Bazley's bounds for two particles in a two-dimensional trap, with Lorentzian repulsion

Two particles in ℝ² have H = ½(p₁² + p₂² + r₁² + r₂²) + V in oscillator units, with V = 3/(0.25 + r²) at distance r. E is the second level with relative angular momentum 5 (as for polarized fermions) and an unexcited centre of mass.

Bounds are rounded outwards (lower ones down, upper ones up). Gaps come from the printed numbers.

Write the state as f(r) times the free r⁵ exp(−r²/4). On f, H = 7 + K + V, and means ⟨…⟩ have the weight r¹¹ exp(−r²/2). Here Krᵏ = k rᵏ − k(k + 10) rᵏ⁻², so Kr² = −24 + 2r² and Kr⁴ = −56r² + 4r⁴. ⟨Krᵏ⟩ = 0 gives ⟨r²⟩ = 12, ⟨r⁴⟩ = 168, ⟨r⁶⟩ = 2688, ⟨r⁸⟩ = 48384 and ⟨r¹⁰⟩ = 967680.

K has eigenfunctions f₀ = 1, f₁ = 1 − (1/12)r² and f₂ = 1 − (1/6)r² + (1/168)r⁴, at 0, 2 and 4, and ⟨f₁²⟩ = ⟨1 − (1/6)r² + (1/144)r⁴⟩ = 1 − 2 + 7/6 = 1/6 and ⟨f₂²⟩ = ⟨1 − (1/3)r² + (5/126)r⁴ − (1/504)r⁶ + (1/28224)r⁸⟩ = 1 − 4 + 20/3 − 16/3 + 12/7 = 1/21. If P projects on the first n, Schwarz's inequality gives Bazley's V ≥ P(PV⁻¹P)⁻¹P. K plus this smaller operator is an n × n matrix with all other levels untouched, so its levels are lower bounds. V⁻¹ = (0.25 + r²)/3 needs
⟨f₀|0.25 + r²|f₀⟩ = ⟨1/4 + r²⟩ = 1/4 + 12 = 49/4
⟨f₀|0.25 + r²|f₁⟩ = ⟨1/4 + (47/48)r² − (1/12)r⁴⟩ = 1/4 + 47/4 − 14 = −2
⟨f₁|0.25 + r²|f₁⟩ = ⟨1/4 + (23/24)r² − (95/576)r⁴ + (1/144)r⁶⟩ = 1/4 + 23/2 − 665/24 + 56/3 = 65/24
⟨f₀|0.25 + r²|f₂⟩ = ⟨1/4 + (23/24)r² − (37/224)r⁴ + (1/168)r⁶⟩ = 1/4 + 23/2 − 111/4 + 16 = 0
⟨f₁|0.25 + r²|f₂⟩ = ⟨1/4 + (15/16)r² − (247/1008)r⁴ + (53/2688)r⁶ − (1/2016)r⁸⟩ = 1/4 + 45/4 − 247/6 + 53 − 24 = −2/3
⟨f₂|0.25 + r²|f₂⟩ = ⟨1/4 + (11/12)r² − (163/504)r⁴ + (79/2016)r⁶ − (223/112896)r⁸ + (1/28224)r¹⁰⟩ = 27/28.
Normalized, V⁻¹ ≈ [[4.083, −1.633, 0], [−1.633, 5.417, −2.494], [0, −2.494, 6.750]], which is inverted before rounding.
For n = 2, inverting and adding K gives [[0.278, 0.084], [0.084, 2.210]], with second eigenvalue 1.244 + √(0.966² + 0.084²) ≈ 2.214 < 4, so E − 7 ≥ 2.213.
For n = 3, inverting and adding K gives [[0.2865, 0.1041, 0.0385], [0.1041, 2.2603, 0.0962], [0.0385, 0.0962, 4.1837]], with second eigenvalue 2.261 < 6, so E − 7 ≥ 2.260.

Rayleigh–Ritz in the same functions gives upper bounds. Here are the bounds on E − 7, with gaps relative to V's shift of this level, about 0.281.
n | lower | upper | gap
2 | 2.213 | 2.295 | 29%
3 | 2.260 | 2.284 | 8.5%
4 | 2.2734 | 2.2818 | 3.0%
8 | 2.28064 | 2.28116 | 0.19%
16 | 2.281113 | 2.281131 | 0.0064%
32 | 2.28113002 | 2.28113036 | 0.00012%
Inner projections and Rayleigh–Ritz on 12 powers of r, odd ones included (70 ms), give 2.281130318 ≤ E − 7 ≤ 2.281130345. Altogether 9.281130318 ≤ E ≤ 9.281130345.